An organic radical with 7 nuclei, in a field

An electron spin 1/2 has H = 10 Sᶻ + Σ A S·I (model values, MHz) with 1 × ³¹P (I = 1/2, A = 20), 4 × ¹H (I = 1/2, A = 4) and 2 × ¹H (I = 1/2, A = −10). Bound the lowest energy E at M = Sᶻ + Σ Iᶻ = −2 and 0.

Bounds are rounded outwards (lower ones down, upper ones up), and the pieces' minima and the coefficients in Hψ/ψ are rounded down. Gains and percentages come from the printed bounds.

A star of bonds has no sign problem, so by Perron–Frobenius each group's total spin K is maximal in the lowest state, K = (1/2, 2, 1). Give each a piece A S·K + βSᶻ − μm, with m = Sᶻ + Kᶻ. These sum to H − μM if Σβ = 10 + 2μ, and then E ≥ μM + the sum of their minima. Their lower Breit–Rabi levels are −A/4 − μm − ½√(A²(K+½)² + 2Aβm + β²), or AK/2 ± β/2 − μm in the stretched states m = ±(K+½). With μ = 0, β = (10, 0, 0) gives E ≥ −16.181 − 6.000 − 5.000 = −27.181 at every M.

Barta's bound is E ≥ min Hψ/ψ for any ψ > 0, with the off-diagonal elements made negative. View a group as 2K qubits with n up, and take ψ = Π zⁿ. To the diagonal energy, flip-flops add −Σ|A|z(2K − n)/2 with the electron up, and −Σ|A|n/(2z) with it down.

M = −2. The basis state Sᶻ = −1/2, Kᶻ = (1/2, −1, −1) gives E ≤ −(10 + 20×1/2 − 4×1 + 10×1)/2 = −13. With μ = −2 the minima are:
  A = 20, β = 4, at m = 0: −5 − ½√(20² + 4²) ≥ −15.199
  A = 4, β = 7, at m = −3/2: −1 − 3 − ½√(10² − 84 + 7²) ≥ −8.032
  A = −10, β = −5, at m = −1/2: 2.5 − 1 − ½√(15² − 50 + 5²) ≥ −5.572
So E ≥ −15.199 − 8.032 − 5.572 + 4 = −24.803. With z = (1.3, 0.6, 0.48), Hψ/ψ is at least:
  electron up, Σn = 1: −21.6 + 23n₁ + 3.2n₂ − 2.6n₃, least at (0, 0, 1): −24.2
  electron down, Σn = 2: −1 − 17.693n₁ − 5.334n₂ − 5.417n₃, least at (1, 0, 1): −24.11
So E ≥ −24.2 by Barta. Diagonalizing 8 states certifies [−19.4967, −19.4966], with ⟨Kᶻ⟩ ≈ (0.19, −1.15, −0.82).

M = 0. The basis state Sᶻ = −1/2, Kᶻ = (1/2, 1, −1) gives E ≤ −(10 + 20×1/2 + 4×1 + 10×1)/2 = −17. With μ = −0.5 the minima are:
  A = 20, β = 7.8, at m = 0: −5 − ½√(20² + 7.8²) ≥ −15.734
  A = 4, β = 2.6, at m = 1/2: −1 + 0.25 − ½√(10² + 10.4 + 2.6²) ≥ −6.163
  A = −10, β = −1.4, at m = −3/2 (stretched): −5 + 0.7 − 0.75 ≥ −5.050
So E ≥ −15.734 − 6.163 − 5.050 = −26.947. With z = (1.36, 1.36, 1), Hψ/ψ is at least:
  electron up, Σn = 3: −33.48 + 23.6n₁ + 4.72n₂, least at (0, 1, 2): −28.76
  electron down, Σn = 4: −1 − 17.353n₁ − 3.471n₂, least at (1, 3, 0): −28.766
So E ≥ −28.766 by Barta. Diagonalizing 12 states certifies [−22.027, −22.026], with ⟨Kᶻ⟩ ≈ (0.31, 0.87, −0.86).

Each bound's distance from the upper end of E's enclosure, relative to that end's gain below the basis state. The last two bounds optimize a log ψ that is quadratic in the n's:
M | gain | pieces | Barta | quadratic, lower | quadratic, upper
−2 | 6.4966 | 82% | 72% | −19.4967 (<0.01%) | −19.4966 (<0.01%)
0 | 5.026 | 97.9% | 134% | −22.42 (7.8%) | −21.994 (0.64%)